Is there a gap in a qubit chain with the moves 0111 ↔ 1011 and 1101 ↔ 1110?

Each site of an infinite chain has the states |0⟩, |1⟩, and H = Σhᵢ, where hᵢ acts on 4 consecutive sites as P₁ + 3P₂ + P₃, with orthogonal projectors on
P₁: 3|0111⟩ − 2|1011⟩
P₂: |1101⟩ − 3|1110⟩
P₃: the span of |0011⟩, |0110⟩
Bound Δ, the infimum of the positive spectrum over all finite defects and domain walls between zero-energy states.

All bounds are rounded outwards (lower ones down, upper ones up). The percentage width comes from the printed bounds, as does the percentage after “at least”, which is rounded down.

The moves conserve the count N(1). Up to period 3, the repeating patterns on which no term acts are 0, 1, 01 and 001.

Upper bounds. H maps a finite defect in such patterns only to other shapes and positions of it, and any positive level among these is at least Δ (z is the Bloch phase per step, tried at ±1). A search of hundreds of defects for low levels gave these examples:
- …111 0 111… only hops, in steps of 1. On it 130H = 520 − 177z − 177z⁻¹. At z = 1 this is 83/65.
- …000 111 000…, …000 1011 000… and …000 1101 000… form a closed class, which stays in place. On it 130H = [[571,−60,−117], [−60,170,0], [−117,0,299]]. Here the lowest level is (195 − √13390)/65 ≤ 1.220.
- …000 1111 000…, …000 10111 000…, …000 11101 000…, …000 11011 000… and …000 101101 000… form a closed class, which travels in steps of 1. On it 130H = [[571,−60,−117,0,0], [−60,481,0,−60,−117], [−117,0,610,−117z⁻¹,−60], [0,−60,−117z,469,0], [0,−117,−60,0,209]]. At z = 1 the lowest level is at most 1.157.
- …001001 111… reaches more than 1000 shapes. Keeping 3, 10, 40, 200, 1000 of them, always adding the narrowest neighbour (widths up to 3, 5, 8, 9, 12), and minimizing ⟨H²⟩/⟨H⟩, which ignores zero modes, gives Δ ≤ 0.778, 0.677, 0.6433, 0.6432, 0.6430.

On 5 sites, h₁+h₂ splits the strings on which it acts into connected classes:
00011 (and 2 more with this spectrum): 1
00110: 2
00111 01011: [[22,−6], [−6,4]]/13, characteristic polynomial 13x² − 26x + 4, eigenvalues (13 − 3√13)/13, (13 + 3√13)/13
01101 01110 10110: [[169,−117,0], [−117,441,−60], [0,−60,170]]/130, characteristic polynomial 65x³ − 390x² + 619x − 288, eigenvalues 0.892, 1.31, 3.80
01111 10111 11011 11101 11110: [[90,−60,0,0,0], [−60,130,−60,0,0], [0,−60,79,−117,0], [0,0,−117,390,−117], [0,0,0,−117,351]]/130, eigenvalues 0, 0.517, 1.42, 2.15, 3.92
11010 11100: [[3,−9], [−9,27]]/10, eigenvalues 0, 3

On 7 sites, h₁+h₂+h₃+h₄ has these lowest classes:
0000011 (and 8 more with this spectrum): 1
0000111 0001011 (and 2 more with this spectrum): [[22,−6], [−6,4]]/13, characteristic polynomial 13x² − 26x + 4, eigenvalues (13 − 3√13)/13, (13 + 3√13)/13
the 15 strings connected to 0001111: eigenvalues 0.667, 0.922, 1.15, 1.21, …
the 18 strings connected to 0011111: eigenvalues 0.555, 0.626, 0.931, 1.35, …
0110100 0111000 1011000 (and 1 more with this spectrum): [[169,−117,0], [−117,441,−60], [0,−60,170]]/130, characteristic polynomial 65x³ − 390x² + 619x − 288, eigenvalues 0.892, 1.31, 3.80
0111111 1011111 1101111 1110111 1111011 1111101 1111110: [[90,−60,0,0,0,0,0], [−60,130,−60,0,0,0,0], [0,−60,169,−177,0,0,0], [0,0,−177,520,−177,0,0], [0,0,0,−177,430,−117,0], [0,0,0,0,−117,390,−117], [0,0,0,0,0,−117,351]]/130, eigenvalues 0.182, 0.635, 1.40, 1.70, …
1100111 1101011 1110011: [[220,−60,0], [−60,79,−117], [0,−117,481]]/130, characteristic polynomial 130x³ − 780x² + 1107x − 214, eigenvalues 0.229, 1.82, 3.95

A short certificate, checked exactly, is M = 0.12{h₁,h₂} + 0.1{h₂,h₃} + 0.6{h₃,h₄} + 0.18{h₄,h₅} + 0.2{h₁,h₃} + 0.65{h₂,h₄} + 0.15{h₃,h₅} + 0.6{h₁,h₄} + 0.4{h₂,h₅} + {h₁,h₅} + ΣᵢΣ_P aᵢ(P) g(P) Pᵢ ≥ 0, where h = Σg(P) P:
projector | g | a₁, a₂, a₃, a₄, a₅ | g − Σa
P₁ | 1 | 0.05, 0.1, 0.3, 0.05, 0.2 | 0.3
P₂ | 3 | 0.8, 0.4, 0.6, 0.7, 0.2 | 0.3
P₃ | 1 | 0.01, 0.3, 0.22, 0.15, 0.02 | 0.3
The anticommutators have total weight 1 at each distance up to 4, as in H², and farther terms commute and have products ≥ 0. So the translates of M add up to at most H² − 0.3H, and Δ ≥ 0.3.

Lower bounds. Let εₘ be the least nonzero level of m consecutive terms with open ends. Terms more than 3 apart commute, so their products are ≥ 0, and ‖h‖ ≤ 3. Squaring the block and adding its translates, as Knabe did, then gives Δ ≥ (mεₘ − 3² × 3)/(m − 3), which no length below makes positive. More flexibly, a semidefinite program makes Σᵢⱼhᵢhⱼ/(m − |i − j|) − γΣhᵢ/m + Y⊗1 − 1⊗Y ≥ 0 on the block, where Y acts on the excited states of m − 1 terms, within each class of strings that they connect. Over all translates Y cancels and only distant products are missing, so H² ≥ γH and Δ ≥ γ.
m | largest matrix | εₘ ≥ | in the class of | unknowns in Y | γ | seconds
4 | 18 | 0.1679 | 0000111 | 105 | 0.555 | 0.1
5 | 40 | 0.1679 | 00000111 | 385 | 0.6349 | 0.3
6 | 80 | 0.1679 | 000000111 | 1612 | 0.6406 | 3
7 | 177 | 0.1679 | 0000000111 | – | not run | 0.1
8 | 333 | 0.1679 | 00000000111 | – | not run | 0.3

What mattered at m = 6. Each version of that inequality is limited by a worst block state (uncertified), whose products at distance 0, 1, … add up to about the best γ, in units of its energy. With Y = 0 it has ≈0, ≈0, ≈0, ≈0, 50, 50% of its energy on successive terms (averaged over degenerate states), whereas Y forces equal shares.
version | % of its energy in the leading parts of h | products by distance | γ
Y = 0 | P₁: 50, P₃: 50 | 1.0000, −0.9985, ≈0, ≈0, ≈0, ≈0 | 0.00153
no products beyond distance 3 | P₁: 62, P₃: 37, P₂: 1 | 1.015, −0.167, −0.319, 0.073 | 0.602
full | P₁: 62, P₃: 37, P₂: 1 | 1.011, −0.163, −0.304, 0.063, 0.028, 0.005 | 0.6406

So 0.6406 ≤ Δ ≤ 0.6430, a width of 0.37% of the upper bound. The level ε₈ ≤ 0.1680, with ≈0, ≈0, ≈0, ≈0, ≈0, ≈0, 50, 50% of its energy on successive terms (averaged over its degenerate states), lies at least 73% below Δ: the ends put it inside the bulk gap.